Two biased qubits with antisymmetric exchange, and one mode with transverse coupling

With Pauli matrices X, Y, Z and an untruncated oscillator a, in units of a's quantum,
H = 0.1(X₁ + X₂) + 0.5(Z₁ + Z₂) − 0.5(X₁Z₂ − Z₁X₂) + a†a + 0.4X₂(a + a†).
Bound the ground energy E from below, by sums of squares and by constraints on the ground state's moments.

Bounds are rounded outwards (lower ones down, upper ones up). Gaps and percentages come from the printed numbers, unless stated otherwise.

H is real. A Ritz state with up to 6 quanta gives E ≤ −1.50388612, which is S ≈ 0.0756 below the uncoupled level at −1.4283. Dropping the square A†A with A = 0.4X₂ + a leaves −0.16 + 0.1(X₁ + X₂) + 0.5(Z₁ + Z₂) − 0.5(X₁Z₂ − Z₁X₂), so E ≥ −1.5883, a gap of 1.1 S.

Any other squares A†A may be dropped too, if what remains acts on the qubits alone. Letting A combine a, a† and qubit operators of the same symmetry gives −1.5060, closing 97% of that gap. Further terms in A, the best pair first, with the runners-up in brackets:
Z₂a and Z₂a†: −1.50448, 99% closed (in their place, the pair with X₁Z₂a would reach about −1.50448 and that with Y₁Y₂a −1.50474).
Z₁X₂a and Z₁X₂a†: −1.503928, 99.95% closed (in their place, the pair with iZ₁Y₂a would reach about −1.503928 and that with X₂a −1.504089).

Allowing every A that is linear in the oscillator is the same as minimizing ⟨H⟩ over moments of degree 2 with all ⟨A†A⟩ ≥ 0, and gives −1.503904. An eigenstate also has ⟨[H, O]⟩ = 0, which that optimum violates. Of the most violated cases, these four gain most, with shares from unrounded bounds:
[H, iY₁X₂a²] = −0.8iY₁a + X₁a² + X₁X₂a² − Y₁Y₂a² − 2iY₁X₂a² − 0.2Z₁X₂a² has the mean −0.013. Imposed alone, it closes 63% of what is left.
[H, iY₁a²] = −0.8iY₁X₂a + X₁a² − 2iY₁a² − 0.2Z₁a² + X₁X₂a² + Z₁Z₂a² has the mean −0.013. Imposed alone, it closes 63% of what is left.
[H, X₁X₂a²] = −0.8X₁a + i(Y₁a² − Y₂a²) − 2X₁X₂a² + i(X₁Y₂a² + Y₁X₂a²) has the mean 0.013. Imposed alone, it closes 61% of what is left.
[H, X₁a²] = −0.8X₁X₂a − 2X₁a² + iY₁a² + iY₁X₂a² has the mean 0.012. Imposed alone, it closes 59% of what is left.
A ground state has ⟨O†[H, O]⟩ ≥ 0 as well, since O cannot lower its energy. One case limits the fourth moment:
O = a²: ⟨0.8X₂a†²a + 2a†²a²⟩ ≤ 0.

In the table O runs over the products whose commutator fits the degree, and ⟨Oᵢ†[H, Oⱼ]⟩ is a positive matrix. A row keeps the bound from a subset of its constraints if that came out higher.
constraints | moments | lower bound | gap/S | time
degree 2: squares | 51 | −1.503904 | 2.4e-4 | 20 ms
and [H, O] | 51 | −1.50388646 | 4.5e-6 | 20 ms
and O†[H, O] | 51 | −1.50388646* | 4.5e-6 | 50 ms
degree 4: squares alone | 125 | −1.503904 | 2.4e-4 | 60 ms
and O†[H, O] for O = a² | 125 | −1.50388616 | 5.3e-7 | 50 ms
and [H, O] | 125 | −1.50388613* | 1.3e-7 | 50 ms
and O†[H, O] | 125 | −1.50388613* | 1.3e-7 | 0.2 s
*Proved, but the solver was too inaccurate to tell whether these constraints give more.
Squares of degree 4 alone gain nothing, as their quartic terms cannot cancel. The solver's residuals are bounded with the ground state's ‖aᵏψ‖ ≤ 0.4ᵏ, which follows from taking those powers for O. Maximizing ⟨H⟩ under the last row's constraints gives E ≤ −1.5038861 with no trial state.

With ⟨H⟩ held below the Ritz bound, the sixth row encloses these moments of the equal mixture of ground states:
moment | first row's optimum (uncertified) | proved
⟨X₁⟩ | −0.585 | [−0.5850, −0.5849]
⟨Z₁⟩ | −0.645 | [−0.6448, −0.6447]
⟨X₂⟩ | 0.421 | [0.4205, 0.4206]
⟨Z₂⟩ | −0.733 | [−0.7332, −0.7331]
⟨X₁Z₂⟩ | 0.733 | [0.7331, 0.7332]
⟨Z₁X₂⟩ | −0.645 | [−0.6448, −0.6447]
⟨X₂a⟩ | −0.200 | [−0.1997, −0.1996]
⟨a²⟩ | 0.080 | [0.0798, 0.0799]
⟨a†a⟩ | 0.050 | [0.0501, 0.0502]